The quadrupole moment Θ_zz of stibine from density matrices under an energy cap

Stibine, SbH₃, has three equal bonds from Sb, spaced evenly about the z axis at the polar angle ∠HSbz, one of them in the yz plane. It has Sb–H = 1.72 Å and ∠HSbz = 56°. Ĥ is the Coulomb Hamiltonian of 8 electrons (18 more are frozen) in 8 orbitals: 4a₁² 4e⁴ 5a₁² of Hartree–Fock (RHF) in def2-TZVP (whose core potential replaces a further 28 electrons, not counted in the labels), and the span of their 4 most occupied MP2 natural virtuals. Its rounded integrals define a finite-basis problem, not the continuum one. Energies are in mEh, with totals counted from E(RHF) = −240.980 Eh. The Fock levels are 4a₁ −747, 4e −461, 5a₁ −360, 5e 229, 6a₁ 407 and 7a₁ 433. Percentages are uncertified weights of vectors in excitations i → a of the RHF determinant (only the largest are listed).

ψ is the lowest of 924 ¹A′ states (in Cs), and A is the quadrupole moment Θ_zz, ½Σq(3z² − r²) over all charges q, about the centre of nuclear charge (in ea₀²). Operators are projected on these states. Enclose ⟨A⟩ in ψ by semidefinite programs over the 616 elements of the one- and two-electron density matrices, given the electron number N, the spin S and an upper bound U on the energy. Bounds are rounded outwards. Widths are taken from the printed bounds; other table entries, intermediate steps and diagnostics use unrounded values.

The one-electron matrix of A has the rounded eigenvalues −5.25, −3.44, 0.24 (×2), 0.42, 1.57 (×2), 2.18, and the nuclei and frozen electrons add −1.98. Filling the unrounded ones from either end with 4 pairs gives A₋ = −18.4 ≤ A ≤ A₊ = 9.5. Shell by shell, RHF gives −1.976 (nuclei and frozen electrons) + 2×0.151 (4a₁) + 4×1.277 (4e) − 2×2.709 (5a₁) ≈ −1.98. Every state has ⟨O†O⟩ ≥ 0 for O ~ aa (D), a†a† (Q) and a†a (G), and ⟨O†O + OO†⟩ ≥ 0 for aaa (T1). For O ~ a†a that keep its spin and spatial symmetry, the eigenstate ψ also obeys 16 Brillouin equations ⟨[Ĥ, O]⟩ = 0 (B) and, being the lowest, stability, ⟨[O†, [Ĥ, O]]⟩ ≥ 0 (St). So ⟨A⟩ lies between the extremes of A over all density matrices that pass these tests and have ⟨Ĥ⟩ ≤ U; no gap is needed. With U = −57.41, from full CI, verified dual solutions give these intervals, whose widths are in units of 0.110, the distance from RHF's −1.984 to the uncertified true −1.874:
conditions | largest block | seconds | energy ≥ | ⟨A⟩ | width
D and occupations ≤ 2 | 24 | 0.93 | −1743 | [−16.3, 9.5] | 230
DQ | 24 | 0.78 | −189 | [−6.2, 2.0] | 75
DQG | 40 | 2.1 | −72 | [−3.4, −0.6] | 25
DQG + B | 40 | 1.9 | −72 | [−2.34, −1.48] | 7.8
DQG + T1 | 94 | 8.2 | −61.7 | [−2.7, −1.1] | 15
DQG + T1 + B | 94 | 6.9 | −61.7 | [−2.11, −1.65] | 4.2

B removes 69% of the DQG width. It cannot raise the energy bound, since the relaxed set is closed under orbital rotations. T1 takes the distance from that bound to U from 14.59 to 4.29, for which a square-root law predicts a width of 2.8×√(4.29/14.59) ≈ 1.5; it is 1.6. Keeping occupations between 0 and 2, DQG + B gives [−2.4, −1.3] without D, [−2.5, −1.1] without Q and [−4.7, 0.2] without G.

On states of this N and S, with the squares O†O sorted by O's spin, the DQG certificates read, with rounded multipliers, A + 3.4 ⪰ 0.0481(U − Ĥ) + squares, whose mean in ψ includes 30% from singlet G, 26% from triplet G and 19% from singlet Q; and −0.6 − A ⪰ 0.0486(U − Ĥ) + squares, whose mean in ψ includes 30% from singlet G, 26% from triplet G and 19% from singlet Q. DQG's extreme one-electron density matrices (uncertified) differ most in:
element | of A | at the minimum | in ψ | at the maximum
5a₁–6a₁ | 1.61 | −0.109 | 0.007 | 0.131
4a₁–7a₁ | 2.45 | −0.108 | 0.008 | 0.104
4a₁–6a₁ | 1.83 | −0.099 | −0.016 | 0.052
4e–5e | 0.55 | −0.022 | 0.025 | 0.063
The minimum has |⟨[Ĥ, O]⟩| = 220 for the rotation of 4a₁ into 7a₁, and a violated doublet T1 condition, led by a(4e) a(4e) a(5e). The maximum has |⟨[Ĥ, O]⟩| = 180 for the rotation of 4a₁ into 7a₁, and a violated doublet T1 condition, led by a(5a₁) a(5a₁) a(5e).

Looser caps give these intervals, beside the extremes over genuine states under the same cap:
cap U | all ¹A′ states (uncertified) | DQG | DQG + B | DQG + B + St
none | – | [−18.4, 9.5] | [−14.8, 6.0] | [−11.1, 4.9]
0 (RHF) | [−4.7, 0.9] | [−5.1, 1.2] | [−3.0, −0.6] | [−3.0, −0.6]
−54.9 (CISD) | [−2.5, −1.3] | [−3.5, −0.4] | [−2.37, −1.43] | [−2.37, −1.43]
−57.41 (full CI) | [−1.906, −1.842] | [−3.4, −0.6] | [−2.34, −1.48] | [−2.34, −1.48]

Under the RHF and CISD caps, DQG + B gives a narrower interval than perfect knowledge of which density matrices belong to states would. With no cap, B and St leave 57% of DQG's interval, and B alone 75%. Every interval contains the RHF value, −1.984, so the direction of the correlation shift is not decided. ⟨A⟩ is negative, as DQG is the first to prove.